Glauber dynamics of the Ising ferromagnet on the centred square lattice

Every site of the centred square lattice (each corner site has 4 axial bonds and 4 diagonal bonds; each centre site has 4 diagonal bonds) has a spin + or −. A configuration's weight has a factor 4/3 per bond with equal spins. At rate 1 each site is redrawn given the rest. Bound the generator's least nonzero decay rate Δ, for all large periodic systems whose sides are multiples of 6 cells.

All bounds and ranges are rounded outwards (lower limits down, upper ones up). The percentage width comes from the printed bounds.

Dobrushin's bound. A one-site difference between two coupled copies heals at rate 1. It spreads to a neighbour no faster than its influence, the total variation by which it changes that neighbour's law. So Δ ≥ 1 − Σ influence. Throughout, outside neighbours are treated as independent, even if shared or adjacent, which only adds cases. A site's law, as one neighbour (the partner) changes, with one row for each value of its odds:
other neighbours | odds +:− without the partner | P(+) if the partner is +, − | influence (decimals rounded up)
corner site, axial bond (largest only):
axial +++, diagonal +++− | 1024:243 | 4096/4825, 256/337 | 0.0893
axial +++, diagonal ++−− | 64:27 | 256/337, 16/25 | 1008/8425
axial +++, diagonal +−−− | 4:3 | 16/25, 1/2 | 7/50
axial +++, diagonal −−−− | 3:4 | 1/2, 9/25 | 7/50
axial ++−, diagonal −−−− | 27:64 | 9/25, 81/337 | 1008/8425
corner site, diagonal bond (largest only):
axial ++++, diagonal ++− | 1024:243 | 4096/4825, 256/337 | 0.0893
axial ++++, diagonal +−− | 64:27 | 256/337, 16/25 | 1008/8425
axial ++++, diagonal −−− | 4:3 | 16/25, 1/2 | 7/50
axial +++−, diagonal −−− | 3:4 | 1/2, 9/25 | 7/50
axial ++−−, diagonal −−− | 27:64 | 9/25, 81/337 | 1008/8425
centre site, diagonal bond:
diagonal +++ | 64:27 | 256/337, 16/25 | 1008/8425
diagonal ++− | 4:3 | 16/25, 1/2 | 7/50
diagonal +−− | 3:4 | 1/2, 9/25 | 7/50
diagonal −−− | 27:64 | 9/25, 81/337 | 1008/8425
Here weighting corner and centre sites 8:5 multiplies each term by the neighbour's weight over the site's, and 1 − max(4·0.14 + (5/2)·0.14, (32/5)·0.14) gives Δ ≥ 0.09.

Pairs. Minus the generator is a sum H of projectors hₓ = 1 − (conditional average over site x), which commute unless adjacent, so H² ≥ H + Σ{h,h′} over bonds. Also {h,h′} ≥ −c(th + h′/t) for any t > 0, with c the two sites' maximal correlation given the rest. The largest distinct values:
bond | their odds without each other | joint weights | c²
axial | 4:3, 4:3 | [[16,9], [9,9]] | 63²/(25·18·25·18) = 49/2500
diagonal | 4:3, 4:3 | [[16,9], [9,9]] | 63²/(25·18·25·18) = 49/2500
So the largest c on each bond equals the largest influence, and this gains nothing on Dobrushin.

The coefficient of h may depend on the other sites, which h leaves alone. An exact check shows {h,h′} + ah + a′h′ ≥ 0 with these a, listed by the site's odds without its partner, for partner +, −:
corner site, axial bond: 16384:2187 → 0.06, 0.065; 1024:243 → 0.154, 0.077; 2187:16384 → 0.065, 0.06; 64:27 → 0.143, 0.112; 243:1024 → 0.077, 0.154; 4:3 → 0.151, 0.133; 27:64 → 0.112, 0.143; 3:4 → 0.133, 0.151
centre site, diagonal bond: 64:27 → 0.217, 0.199; 4:3 → 0.223, 0.217; 3:4 → 0.217, 0.223; 27:64 → 0.199, 0.217
corner site, diagonal bond: 16384:2187 → 0.158, −0.002; 1024:243 → 0.086, 0.042; 64:27 → 0.108, 0.057; 4:3 → 0.096, 0.085; 3:4 → 0.085, 0.096; 27:64 → 0.057, 0.108; 243:1024 → 0.042, 0.086; 2187:16384 → −0.002, 0.158
Over its bonds, a site's a add up, for example, to 4·0.133 + 4·0.085 = 0.872 amid axial ++++, diagonal −−−− (corner); 0.133 + 3·0.133 + 3·0.085 + 0.085 = 0.872 amid axial +++−, diagonal +−−− (corner); 2·0.133 + 2·0.133 + 2·0.085 + 2·0.085 = 0.872 amid axial ++−−, diagonal ++−− (corner); 3·0.133 + 0.133 + 0.085 + 3·0.085 = 0.872 amid axial +−−−, diagonal +++− (corner); 4·0.133 + 4·0.085 = 0.872 amid axial −−−−, diagonal ++++ (corner); 0.199 + 3·0.223 = 0.868 amid diagonal +++− (centre); 2·0.217 + 2·0.217 = 0.868 amid diagonal ++−− (centre); 3·0.223 + 0.199 = 0.868 amid diagonal +−−− (centre). The largest possible sum is 0.872, so Δ ≥ 0.128.

Clusters. A semidefinite program shares the products in H² among the bonds and the connected sets of k sites, so that each set's Σb{h,h′} + Σah is ≥ 0 for every boundary. Then Δ ≥ 1 − Σa, summed over the sets that contain a site.
k | shapes | boundary cases | Δ ≥ (each a constant) | Δ ≥ (each a depends on the neighbours) | unknowns in the latter | seconds
2 | 2 | 68 | 0.0938 | 0.132 | 40 | 0.1
3 | 5 | 806 | 0.0938 | 0.156 | 231 | 2
Without the positive products of non-neighbours, k = 3 gives 0.154.

Upper bound. Δ ≤ ⟨H²⟩/⟨H⟩ for any test function. Take Σεₓuₓ, with u = 1, −1 on +, − and ε of one sign, of size 3:2 on corner and centre sites. With dₓ = hₓuₓ, the ratio is 1 + 2Σ_bonds Re(ε*ε′)⟨dd′⟩/Σ_sites |ε|²⟨d²⟩. Each average lies between its extremes over all boundary conditions of a surrounding patch:
patch | ⟨d²⟩ corner | ⟨d²⟩ centre | ⟨dd′⟩ axial | ⟨dd′⟩ diagonal | Δ ≤
14 sites (0.08 s) | 0.701 to 0.836 | 0.853 to 0.911 | −0.105 to −0.077 | −0.113 to −0.09 | 0.365
20 sites (3 s) | 0.738 to 0.823 | 0.871 to 0.902 | −0.101 to −0.083 | −0.111 to −0.096 | 0.311
Per cell, the last is 1 + (−36·0.083 − 48·0.096)/(9·0.823 + 4·0.902). So 0.156 ≤ Δ ≤ 0.311, a width of 50% of the upper bound.